Quantum free energy of a well with threefold symmetry at T = 1/2

With ħ and Boltzmann's constant 1, H = (p_x² + p_y²)/2 + V on the whole plane, and V = x² + y² + (x² − y² + (1/2)x)² + (2xy − (1/2)y)² + (1/2)(x² + y²)². Bound F = −T ln Z, where Z = tr e^(−H/T).

Bounds are rounded outwards (lower ones down, upper ones up), and the gaps between them come from the printed numbers, unless stated otherwise.

Expanded, V = (3/2)x⁴ + 3x²y² + (3/2)y⁴ + x³ − 3xy² + (5/4)x² + (5/4)y².

Take a Gaussian state centred at 0 with covariances [3/16, 0; 0, 3/16] in position and [11/8, 0; 0, 11/8] in momentum. By Wick, ⟨x⁴⟩ = 27/256, ⟨x²y²⟩ = 9/256, ⟨y⁴⟩ = 27/256, ⟨x³⟩ = 0, ⟨xy²⟩ = 0, ⟨x²⟩ = 3/16 and ⟨y²⟩ = 3/16, so ⟨H⟩ = 11/8 + 81/512 + 27/256 + 81/512 + 15/64 + 15/64 = 145/64. The covariances' product has eigenvalues (n + ½)² = 33/128, 33/128, and those Bose occupations give the entropy S = Σ[(n + 1)ln(n + 1) − n ln n] ≈ 0.0909. Any state has ⟨H⟩ − TS ≥ F (Gibbs–Bogoliubov), so F ≤ 2.2202.

Oscillator states |n,m⟩ of frequencies 8/3 and 8/3 have ⟨H⟩ = (81/256)n² + (27/64)nm + (81/256)m² + (1789/768)n + (1789/768)m + 427/192, whose lowest values are 2.224, 4.870, 4.870, 7.938, 8.148, 8.148. By Peierls's inequality their Boltzmann factors sum to at most Z, so all those with n, m ≤ 17 together give F ≤ 2.2190.

From below, V = (5/3)x² + (5/3)y² − 2/9 + P with P = (x² − y² + (1/2)x)² + (2xy − (1/2)y)² + (1/2)(x² + y² − 2/3)² ≥ 0. Dropping P lowers every level, and leaves a harmonic well with floor −2/9 and ω² = 10/3, 10/3. The floor plus Σ T ln(2 sinh(ω/2T)), about −0.2222 + 0.8997 + 0.8997, gives F ≥ 1.5772.

Golden–Thompson, tr e^(A+B) ≤ tr e^A e^B, puts F above its classical value: Z ≤ (T/2π) ∫e^(−V/T). The first factor is 0.079577, and interval arithmetic puts the integral at most 0.8668, so F ≥ 1.3369.

Jensen's inequality for paths about their centroid (Feynman–Hibbs) smears V with variance 1/(12T) = 1/6 into (3/2)x⁴ + 3x²y² + (3/2)y⁴ + x³ − 3xy² + (13/4)x² + (13/4)y² + 3/4. The same formula then bounds Z from below, with an integral of at least 0.097555, so F ≤ 2.4292.

Another split, picked for its gap in a larger basis, is V = 4x² + 4y² − 9/2 + P with P = (x² − y² + (1/2)x)² + (2xy − (1/2)y)² + (1/2)(x² + y² − 3)². Now keep P, and let Π project on the harmonic well's states of few quanta. The levels of ΠHΠ bound F from above. Replacing P by the smaller PΠ(ΠPΠ)⁻¹ΠP (Bazley–Fox) bounds it from below, and changes only finitely many harmonic levels, so the rest sum exactly. Gaps are relative to the estimated mean energy above V's minimum, Δ ≈ 2.23.
quanta | states | F ≥ | F ≤ | gap/Δ | time
1 | 3 | 2.109 | 2.226 | 5.2% | <0.01 s
2 | 6 | 2.160 | 2.217 | 2.6% | <0.01 s
4 | 15 | 2.1858 | 2.1883 | 0.11% | <0.01 s
6 | 28 | 2.18690 | 2.18719 | 0.013% | <0.01 s
8 | 45 | 2.186959 | 2.187030 | 0.0032% | 0.01 s
12 | 91 | 2.1869835 | 2.1869842 | 3.1×10⁻⁵% | 0.03 s
With 28 states the first levels lie in [2.1933, 2.1936], [4.718, 4.722], [4.718, 4.722], [7.62, 7.66], [7.62, 7.66], [7.73, 7.78]. With the first split, 45 states would leave an unrounded gap of 0.047% of Δ.

These are the bounds on F over a range of temperatures, with each simple method's parameters chosen anew.
T | harmonic: F ≥ | classical: F ≥ | 91 states | Gaussian: F ≤ | Peierls: F ≤ | Hibbs: F ≤
1 | 1.252 | 1.471 | [2.033, 2.034] | 2.087 | 2.084 | 2.084
1/2 | 1.577 | 1.336 | [2.186, 2.187] | 2.221 | 2.219 | 2.430
1/4 | 1.608 | 0.979 | [2.193, 2.194] | 2.227 | 2.224 | 3.454
1/8 | 1.608 | 0.650 | [2.193, 2.194] | 2.227 | 2.224 | 7.886